Hydrogen in a 120° wedge of a ball: Temple and Lehmann bounds

In atomic units, H = −½∇² − 1/r acts in the 3D continuum region r < 12, 0 < φ < 2π/3, with ψ = 0 at r = 12 and ψ = 0 on the flat part of the boundary. The wave function is regular at r = 0. Enclose E, the second level with the angular factor (sin θ)^(3/2) sin(3φ/2). Levels are counted within that sector.

Bounds, including intermediate ones, are rounded outwards (lower ones down, upper ones up). Gaps and percentages come from the printed numbers.

If E < ρ ≤ E₃, the third level, then (H − E)(H − ρ) ≥ 0. That gives Temple's E ≥ ⟨H⟩ − variance/(ρ − ⟨H⟩) whenever ⟨H⟩ < ρ. Removing the wall at r = 12 lowers every level, to the Coulomb level n = 3/2 + 3 = 9/2, so E₃ ≥ −1²/(2·4.5²) ≥ −0.02470. A share 0.41 of the kinetic energy holds −1/r above its level n = 5/2, −0.08/0.41. The other 0.59 sees the empty cavity, whose third level exceeds 0.4688, so E₃ ≥ 0.59·0.4688 − 0.08/0.41 ≥ 0.08147. The tangent 1/r ≤ (3/2)/r² + 1/6 turns the empty cavity's Bessel order 2 into 1. That function's third positive zero exceeds 10.173, so E₃ ≥ 10.173²/288 − 1/6 ≥ 0.1926. Rounding down, take ρ = 0.19.

The angular factor is an eigenfunction of the angular Laplacian with eigenvalue −15/4. Put r = 12x and write the radial function as r^(3/2) f(x). On 0 < x < 1,
  Hf = [−x f″ − 5f′ − 24f]/(288x).
The measure is x⁵ dx, and f needs f(1) = 0. The first four basis functions are
  f₁ = 1 − x,  Hf₁ = −(19/288)/x + 1/12
  f₂ = x − x²,  Hf₂ = −(5/288)/x − 1/24 + (1/12)x
  f₃ = x² − x³,  Hf₃ = −1/24 − (1/96)x + (1/12)x²
  f₄ = x³ − x⁴,  Hf₄ = −(7/96)x + (1/36)x² + (1/12)x³
i, j | ⟨fᵢ, fⱼ⟩ | ⟨fᵢ, Hfⱼ⟩ | ⟨Hfᵢ, Hfⱼ⟩
1, 1 | 1/168 | −13/60480 | 77/1658880
1, 2 | 1/252 | −1/12096 | 509/11612160
2, 2 | 1/360 | 0 | 37/774144
1, 3 | 1/360 | −1/48384 | 257/5806080
2, 3 | 1/495 | 1/26880 | 61/1161216
3, 3 | 1/660 | 1/15840 | 1403/23224320
1, 4 | 1/495 | 1/103680 | 53/1161216
2, 4 | 1/660 | 61/1140480 | 991/17418240
3, 4 | 1/858 | 7/95040 | 1471/21897216
4, 4 | 1/1092 | 101/1235520 | 8317/109486080

The 2×2 secular equation 2880ε² − 216ε − 25 = 0 has roots −0.062933 and 0.13794 (rounded up), so E ≤ 0.13794. Lehmann's vector, which maximizes the Temple bound, is near
  f = 2f₁ − f₂ = 2 − 3x + x²,
  Hf = −(11/96)/x + 5/24 − (1/12)x,
with ⟨H⟩ = −4/81 ≈ −0.0494 and variance 0.002987. Subtracting 0.002987/0.2394 ≈ 0.0125 gives E ≥ −0.0619.
The 3×3 secular equation 516096ε³ − 225792ε² − 4048ε + 979 = 0 has roots −0.069397, 0.061350 and 0.44555 (rounded up), so E ≤ 0.061350. Lehmann's vector is near
  f = 7f₁ − 19f₂ + 11f₃ = 7 − 26x + 30x² − 11x³,
  Hf = −(19/144)/x + 11/12 − (163/96)x + (11/12)x²,
with ⟨H⟩ = 11/168 ≈ 0.06548 and variance 0.002371. Subtracting 0.002371/0.1245 ≈ 0.01904 gives E ≥ 0.0464.
The 4×4 secular equation ε⁴ − 1.17639ε³ + 0.220912ε² + 0.00834114ε − 9.45836e-4 ≈ 0 has roots −0.070475, 0.055238, 0.26111 and 0.93053 (rounded up), so E ≤ 0.055238. Lehmann's vector is near
  f = 33f₁ − 117f₂ + 125f₃ − 43f₄ = 33 − 150x + 242x² − 168x³ + 43x⁴,
  Hf = −(7/48)/x + 29/12 − (95/12)x + (83/9)x² − (43/12)x³,
with ⟨H⟩ = 607/10944 ≈ 0.055464 and variance 9.936e-5. Subtracting 9.936e-5/0.1345 ≈ 0.000739 gives E ≥ 0.054725.

More polynomials close the gap, which is given relative to Δ = E₃ − E ≈ 0.200:
functions | Ritz upper | Temple with Ritz's vector | Lehmann lower | gap/Δ | seconds
2 | 0.14 | −0.97 | −0.07 | 1.1 | 0.002
3 | 0.062 | 0.009 | 0.047 | 0.075 | 0.003
4 | 0.05524 | 0.05347 | 0.05477 | 0.0024 | 0.003
5 | 0.0551496 | 0.0551344 | 0.0551417 | 4.0e-5 | 0.005
7 | 0.0551486356 | 0.0551486276 | 0.0551486330 | 1.3e-8 | 0.006

The lower bound that each floor gives, with four functions (the last is min Hψ/ψ for a polynomial with two nodes):
floor | ρ | Lehmann
free atom | −0.0247 | no bound
shared kinetic energy | 0.08147 | 0.052247
inverse-square tangent | 0.1926 | 0.054783
local energy | 0.255 | 0.055086
At ρ = 0.19, raising the lower bound from 0.05477 to 0.0551486330 closes 81% of the 4-function gap.

Local-energy bounds on the same level as the outer wall moves:
outer wall's r | lower | upper
8.4 | 0.23346 | 0.23347
10.8 | 0.09263 | 0.09264
12 | 0.05514 | 0.05515
15.6 | −0.00294 | −0.00293
The level crosses zero between r = 12 and 15.6.